Particular solutions in a convex hexagon

The vertices are A(0, 0), B(2, 0), C(6, 1), D(6, 5), E(1, 4) and F(0, 3), anticlockwise. Enclose the lowest eigenvalues of the continuum −∇² with hard walls.

Bounds are rounded outwards (lower ones down, upper ones up), and the relative error ε is rounded up.

In polar coordinates about a corner, with θ = 0 on the next side and continuous across the polygon, write [ν] = J_ν(0.938r) sin νθ. If ν is a multiple of 180°/angle, this vanishes on both adjacent sides. The sum u of the terms below solves −∇²u = 0.938²u exactly, and is fitted to be small on the walls. Every fit starts from an accurate finite-element estimate of the level.

corner | angle | terms | r, θ at (3, 2.5) | value there
A | 90° | −4.72[2] + 2.17[4] | 3.905, 39.8° | −1.8416
B | 165.96° | 0.34[1.085] + 0.6[2.169] − 3.21[3.254] − 0.21[4.338] | 2.693, 54.2° | 0.3386
C | 104.04° | 1.03[1.730] − 3.3[3.460] | 3.354, 63.4° | 0.9741
D | 78.69° | −0.56[2.287] − 2.22[4.575] | 3.905, 28.5° | −0.4757
E | 146.31° | 1.77[1.230] − 0.34[2.461] + 0.04[3.691] | 2.500, 98.1° | 0.9199
F | 135° | 1.71[4/3] − 1.3[8/3] − 0.58[4] | 3.041, 80.5° | 1.0875

side | u at its midpoint, corner by corner | proved bound on its size along the side
AB | 0.2255 − 0.1835 + 0.0809 − 0.1148 = 0.0081 | 0.012
BC | −0.2233 + 0.4462 − 0.0606 − 0.1634 = −0.0011 | 0.0089
CD | 1.7455 − 1.2998 − 0.0813 − 0.3659 = −0.0015 | 0.0072
DE | −0.0933 + 0.3169 − 0.7980 + 0.5876 = 0.0132 | 0.019
EF | −0.8364 + 0.5416 + 0.5494 − 0.2505 = 0.0041 | 0.0044
FA | −0.5049 + 0.8529 − 0.6930 + 0.3500 = 0.0050 | 0.014

On the disc of radius 1.85 about (3, 2.5), the angular mean of u is 1.003 J₀(0.938r), whose square integrates to 1.003²π×1.85²(J₀² + J₁²), with J₀ = 0.378 and J₁ = 0.580 at the rim. So ‖u‖ ≥ 2.27. Then ε = (wall maximum)√area/‖u‖ ≤ 0.019√24/2.27 ≤ 0.042, and Moler–Payne puts a level between 0.938²/(1 ± ε), in [0.844, 0.919]. It is λ₁, since finite elements prove λ₂ ≥ 1.68. Longer sums, with the wavenumber refitted, give:

terms | relative error ε | lower | upper | time
24 | 0.0042 | 0.8771 | 0.8846 | 0.2 s
32 | 5.5×10⁻⁵ | 0.880853 | 0.880951 | 0.2 s
40 | 1.7×10⁻⁶ | 0.8809007 | 0.8809038 | 0.2 s
48 | 5.0×10⁻⁷ | 0.88090184 | 0.88090273 | 0.3 s

With one corner left out and all 40 terms placed at the others, ε is 0.015 without E (ν = 1.230), 0.014 without B (ν = 1.085), 0.0094 without F (ν = 4/3), 0.0027 without C (ν = 1.730), 0.00040 without D (ν = 2.287) and 2.7×10⁻⁵ without A (ν = 2).

Higher levels are enclosed in the same way, and numbered by finite-element bounds on their neighbours.

level | the one before ≤ | the next ≥ | ε, 48 terms | enclosure
2 | 0.881 | 2.69 | 2.9×10⁻⁷ | 1.69812478 to 1.69812578
3 | 1.70 | 2.94 | 4.8×10⁻⁶ | 2.722516 to 2.722544
4 | 2.73 | 3.60 | 3.7×10⁻⁶ | 2.987416 to 2.987440